Intermediate Hamiltonians for a hollow Gaussian well

In the continuum in three dimensions, H = −∇² + V(r) (ħ = 1, mass ½), with V(r) = −200r²e^(−r²). Bound the lowest level E with ℓ = 0 and with ℓ = 1, by splitting off a solvable Coulomb Hamiltonian H₀ and projecting the rest on N functions. Errors, in brackets, are relative to the binding energy.

Bounds are rounded outwards (lower ones down, upper ones up), and the Sturmians' κ and Z in the safe direction. Errors come from the printed numbers.

Write H = H₀ + W with W > 0. By Cauchy–Schwarz, W ≥ Σ|i⟩(B⁻¹)ᵢⱼ⟨j| for any N functions, where Bᵢⱼ = ⟨i|1/W|j⟩. Bazley takes H₀'s lowest eigenstates, so the levels are bounded below by those of an N×N matrix, but capped at the first level of H₀ that is left out. Ritz's upper bound uses ⟨i|W|j⟩ in place of B⁻¹. Integrals and eigenvalues are enclosed in interval arithmetic, and errors are measured from the middle of a validated node count's interval. The tables give that matrix's lowest eigenvalue, the cap, and the resulting bounds.

For ℓ = 0, −62.098 < E < −62.097, and the next level is between −40.67 and −40.66. The base potential −87/r leaves W = 87/r − 200r²e^(−r²). H₀'s levels begin −7569/4, −7569/16 and −841/4, and its first two reduced radial functions are r e^(−87r/2) and (1 − 87r/4)r e^(−87r/4). In the first, ⟨1/W⟩ ≈ 0.000396519, whose inverse 2521.95 replaces ⟨W⟩ ≈ 3784.18. For N = 2, with normalized functions, B ≈ [[0.0003965187, −0.0001482080], [−0.0001482080, 0.001606187]] and B⁻¹ ≈ [[2612.04, 241.021], [241.021, 644.832]].
N | matrix's lowest | cap | lower | Ritz | lower, next level
1 | 629.7 | −7569/16 | −474 (663%) | 1892 (3150%) | −474 (1070%)
2 | 80.9 | −841/4 | −211 (240%) | 115 (285%) | −211 (419%)
3 | 2.87 | −7569/64 | −118.3 (91%) | 14.1 (123%) | −118.3 (191%)
4 | −45.85 | −75.69 | −75.7 (22%) | −27.8 (55%) | −75.7 (86%)
6 | −64.02 | −7569/196 | −64.1 (3.2%) | −60.8 (2.1%) | −43.1 (6.0%)
The cap sets the lower bound on E at N = 1, 2, 3 and 4.

The deeper base −100/r, tuned for N = 6, has the levels −2500, −625 and −2500/9. In its lowest state, ⟨1/W⟩ ≈ 0.0003000717, whose inverse 3332.54 replaces ⟨W⟩ ≈ 4999.76. For N = 2, with normalized functions, B ≈ [[0.0003000717, −0.0001119919], [−0.0001119919, 0.001209008]] and B⁻¹ ≈ [[3451.87, 319.751], [319.751, 856.743]].
N | matrix's lowest | cap | lower | Ritz | lower, next level
1 | 832.5 | −625 | −625 (906%) | 2500 (4130%) | −625 (1440%)
2 | 110.3 | −2500/9 | −278 (348%) | 154 (348%) | −278 (584%)
3 | 15.68 | −625/4 | −156.3 (152%) | 26.8 (143%) | −157 (286%)
4 | −28.29 | −100 | −100.0 (61%) | −16.8 (73%) | −100.0 (146%)
6 | −62.372 | −2500/49 | −62.38 (0.45%) | −61.80 (0.48%) | −51.1 (26%)
The cap sets the lower bound on E at N = 1, 2, 3 and 4.

Bound Coulomb states are not complete, but the Sturmians Sₙ, which are r e^(−κr) times Laguerre polynomials orthonormal in the weight 1/r, are. With a base −Z/r, they make H₀ + κ² diagonal, with entries 2κ(n + 1) − Z for n = 0, 1, …. Projecting W on Sₙ/r then proves E ≥ −κ² if that diagonal plus B⁻¹ is positive, and no omitted entry is negative. Any Z ≥ 82 keeps W positive, and Z is taken about as large as the omitted entries allow. The Ritz column uses its own κ, at which −κ² is its result. For N = 1, κ = 21.8 and Z = 87 give the entries −43.4 and 0.2, and B⁻¹ ≈ 86.9427 lifts the first to 44. For N = 2, κ = 14.5 and Z = 87 give the entries −58, −29 and 0. Then B ≈ [[0.01151982, −0.00005393499], [−0.00005393499, 0.01167193]], and the sum [[28.8088, 0.401136], [0.401136, 56.6775]] has determinant 1600.
N | κ | Z | lower | Sturmian Ritz | time
1 | 21.8 | 87 | −476 (667%) | −13.7 (78%) | 90 ms
2 | 14.5 | 87 | −211 (240%) | −27.8 (55%) | 0.3 s
3 | 10.88 | 87 | −118.4 (91%) | −41.0 (34%) | 0.7 s
4 | 8.7 | 87 | −75.7 (22%) | −51.8 (17%) | 1.0 s
6 | 7.893 | 110 | −62.30 (0.33%) | −61.63 (0.75%) | 1.5 s
From below, six Sturmians beat the best result with six bound states.

For ℓ = 1, −59.9088 < E < −59.9087, and the next level is between −37.99 and −37.98. With the base −87/r, H₀'s levels begin −7569/16, −841/4 and −7569/64, and its first two reduced radial functions are r²e^(−87r/4) and (1 − 29r/4)r²e^(−29r/2). In the first, ⟨1/W⟩ ≈ 0.001333314, whose inverse 750.011 replaces ⟨W⟩ ≈ 943.046. For N = 2, with normalized functions, B ≈ [[0.001333314, −0.0004971078], [−0.0004971078, 0.003657384]] and B⁻¹ ≈ [[790.047, 107.382], [107.382, 288.015]].
N | matrix's lowest | cap | lower | Ritz | lower, next level
1 | 276.9 | −841/4 | −211 (252%) | 470 (885%) | −211 (455%)
2 | 36.63 | −7569/64 | −118.3 (97%) | 60 (200%) | −118.3 (211%)
3 | −37.08 | −75.69 | −75.7 (26%) | −15.3 (74%) | −75.7 (99%)
4 | −63.69 | −841/16 | −63.7 (6.3%) | −53.0 (12%) | −52.6 (38%)
6 | −60.615 | −7569/256 | −60.62 (1.2%) | −59.62 (0.48%) | −41.0 (7.9%)
The cap sets the lower bound on E at N = 1, 2 and 3.

The deeper base −120/r, tuned for N = 6, has the levels −900, −400 and −225. In its lowest state, ⟨1/W⟩ ≈ 0.000696213, whose inverse 1436.34 replaces ⟨W⟩ ≈ 1798.36. For N = 2, with normalized functions, B ≈ [[0.0006962135, −0.0002500245], [−0.0002500245, 0.001785384]] and B⁻¹ ≈ [[1512.40, 211.796], [211.796, 589.763]].
N | matrix's lowest | cap | lower | Ritz | lower, next level
1 | 536.3 | −400 | −400 (568%) | 899 (1600%) | −400 (953%)
2 | 101.9 | −225 | −225 (276%) | 134 (324%) | −225 (492%)
3 | 8.57 | −144 | −144.0 (140%) | 22.2 (137%) | −144 (279%)
4 | −39.44 | −100 | −100.0 (67%) | −27.6 (54%) | −100.0 (163%)
6 | −59.9978 | −56.25 | −59.998 (0.15%) | −59.33 (0.97%) | −56.3 (48%)
The cap sets the lower bound on E at N = 1, 2, 3 and 4.

With Sturmians, the entries are 2κ(n + 2) − Z. For N = 1, κ = 14.5 and Z = 87 give the entries −29 and 0, and B⁻¹ ≈ 86.0483 lifts the first to 57. For N = 2, κ = 10.88 and Z = 87 give the entries −43.48, −21.72 and 0.04. Then B ≈ [[0.01179689, −0.0004629370], [−0.0004629370, 0.01276756]], and the sum [[41.4089, 3.07797], [3.07797, 56.7151]] has determinant 2300.
N | κ | Z | lower | Sturmian Ritz | time
1 | 14.5 | 87 | −211 (252%) | −20.5 (66%) | 0.1 s
2 | 10.88 | 87 | −118.4 (98%) | −36.0 (40%) | 0.5 s
3 | 8.7 | 87 | −75.7 (26%) | −48.3 (19%) | 0.8 s
4 | 7.782 | 93.3 | −60.56 (1.1%) | −56.4 (5.9%) | 1.0 s
6 | 7.7434 | 123 | −59.961 (0.087%) | −59.36 (0.92%) | 1.5 s
From below, six Sturmians beat the best result with six bound states.